The mixture A₃B₂C in a one-dimensional trap, with Gaussian forces

Three bosons A of mass 1, two bosons B of mass 6 and one particle C of mass 1 move in ℝ, each with p²/2m + ½mx² (ħ = ω = 1). A pair at distance r has V = 0 for AA, V = −2 exp(−r²) for AB, V = −8 exp(−r²) for AC, V = −4 exp(−r²) for BB and V = 2 exp(−r²) for BC. E is the ground-state energy.

Bounds, including those on the pairs' levels, are rounded outwards (lower ones down, upper ones up). The gap and percentages come from the printed numbers.

The total mass is 3 + 12 + 1 = 16. Post's identity makes H − 1/2 a sum of pair terms ½wp² + ½kr² + V, with k = mm′/16 and w = (m + m′)²/(16mm′). Bazley's projection certifies their levels.
pair | number | k | w | √(wk) | first order | level ≥
AA | 3 | 1/16 | 1/4 | 0.1250 | 0.0625 + 0 | 0.0625
AB | 6 | 3/8 | 49/96 | 0.4375 | 0.2188 − 1.3587 | −1.3379
AC | 3 | 1/16 | 1/4 | 0.1250 | 0.0625 − 4.6188 | −7.0450
BB | 1 | 9/4 | 1/4 | 0.7500 | 0.3750 − 3.4641 | −3.2352
BC | 2 | 3/8 | 49/96 | 0.4375 | 0.2188 + 1.3587 | 1.0511
So E ≥ 0.5 + 3 × 0.0625 − 6 × 1.3379 − 3 × 7.0450 − 3.2352 + 2 × 1.0511 = −29.6079.

The internal kinetic energy of A₃ and B₂ can be reshared, since any normalized mix of pᵢ − P/N, pⱼ − P′/N′ and two species' relative momentum is conjugate to r, with P and P′ their total momenta. A share s from N bosons of total mass M gives like pairs w = 4s/M, and n unlike pairs √w = Σ√(s(N − 1)²/Mn) + √((M + M′)²/16MM′n). A gives 0.011 (was 3/16) to AA, 0.336 (was 3/4) to AB and 0.653 (was 1/16) to AC; B gives 0.323 (was 3/16) to AB, 0.645 (was 3/4) to BB and 0.032 (was 1/16) to BC (0.70 s to optimize).
pair | w, rounded down | √(wk) | first order | level ≥
AA | 0.011 × 4/3 ≥ 0.014666 | 0.03028 | 0.0151 + 0 | 0.0151
AB | [√(0.336 × 2/9) + √(0.323 × 1/72) + √(25/384)]² ≥ 0.35448 | 0.3646 | 0.1823 − 1.4241 | −1.4369
AC | [√(0.653 × 4/9) + √(1/9)]² ≥ 0.76048 | 0.2180 | 0.1090 − 3.7762 | −6.3954
BB | 0.645 × 1/3 ≥ 0.21500 | 0.6955 | 0.3478 − 3.4960 | −3.2885
BC | [√(0.032 × 1/24) + √(169/384)]² ≥ 0.48988 | 0.4286 | 0.2143 + 1.3662 | 1.0444
Now E ≥ 0.5 + 3 × 0.0151 − 6 × 1.4369 − 3 × 6.3954 − 3.2885 + 2 × 1.0444 = −28.4620.

From above take exp(−½Σar²), with a = 0.29 for AA, 0.9 for AB, 1.3 for AC, 4.5 for BB and 0.29 for BC. A pair has ⟨r²⟩ = (1/2)R and ⟨exp(−r²)⟩ = (1 + R)^(−1/2), where R is its resistance in a network of conductances a. Modes within A have stiffness 3 × 0.29 + 2 × 0.9 + 1 × 1.3 = 3.97 and within B have stiffness 3 × 0.9 + 2 × 4.5 + 1 × 0.29 = 11.99. Energies are rounded up.
pair | R | (1/4)a(1/m + 1/m′) | (1/4)kR | ⟨V⟩ | all such pairs
AA | 2/3.97 ≈ 0.5038 | 0.1450 | 0.0079 | 0 | 0.4587
AB | (2/3)/3.97 + (1/2)/11.99 + 1/5.905 ≈ 0.3790 | 0.2625 | 0.0356 | −1.7031 | −8.4300
AC | (2/3)/3.97 + 1/4.4237 ≈ 0.39398 | 0.6500 | 0.0062 | −6.7758 | −18.3588
BB | 2/11.99 ≈ 0.1668 | 0.3750 | 0.0939 | −3.7030 | −3.2341
BC | (1/2)/11.99 + 1/2.8445 ≈ 0.3933 | 0.0846 | 0.0369 | 1.6944 | 3.6318
With the centre of mass, E ≤ −25.4324.

So −28.4620 ≤ E ≤ −25.4324. The gap 3.0296 is 8.1% of the trial state's Σ|⟨V⟩| = 37.6, and resharing closed 27% of Post's. Gaussians of the unrounded widths overshoot the reshared levels by totals of 0.0002 for AA, 0.0194 for AB, 0.3251 for AC, 0.0016 for BB and 1.9967 for BC, leaving 0.6866 for the trial state's extra kinetic energy and rounding. Attraction wins, as E is below the free 3. Without the trap this state has internal energy −26.356 or less, so some of the atoms bind by themselves.

Changing only AB gives:
V for AB | A's share to AB | Post | reshared | upper
2 exp(−r²) | 0.182 | −15.274 | −13.796 | −9.364
−exp(−r²) | 0.215 | −24.723 | −23.355 | −20.417
−4 exp(−r²) | 0.498 | −39.924 | −38.959 | −35.848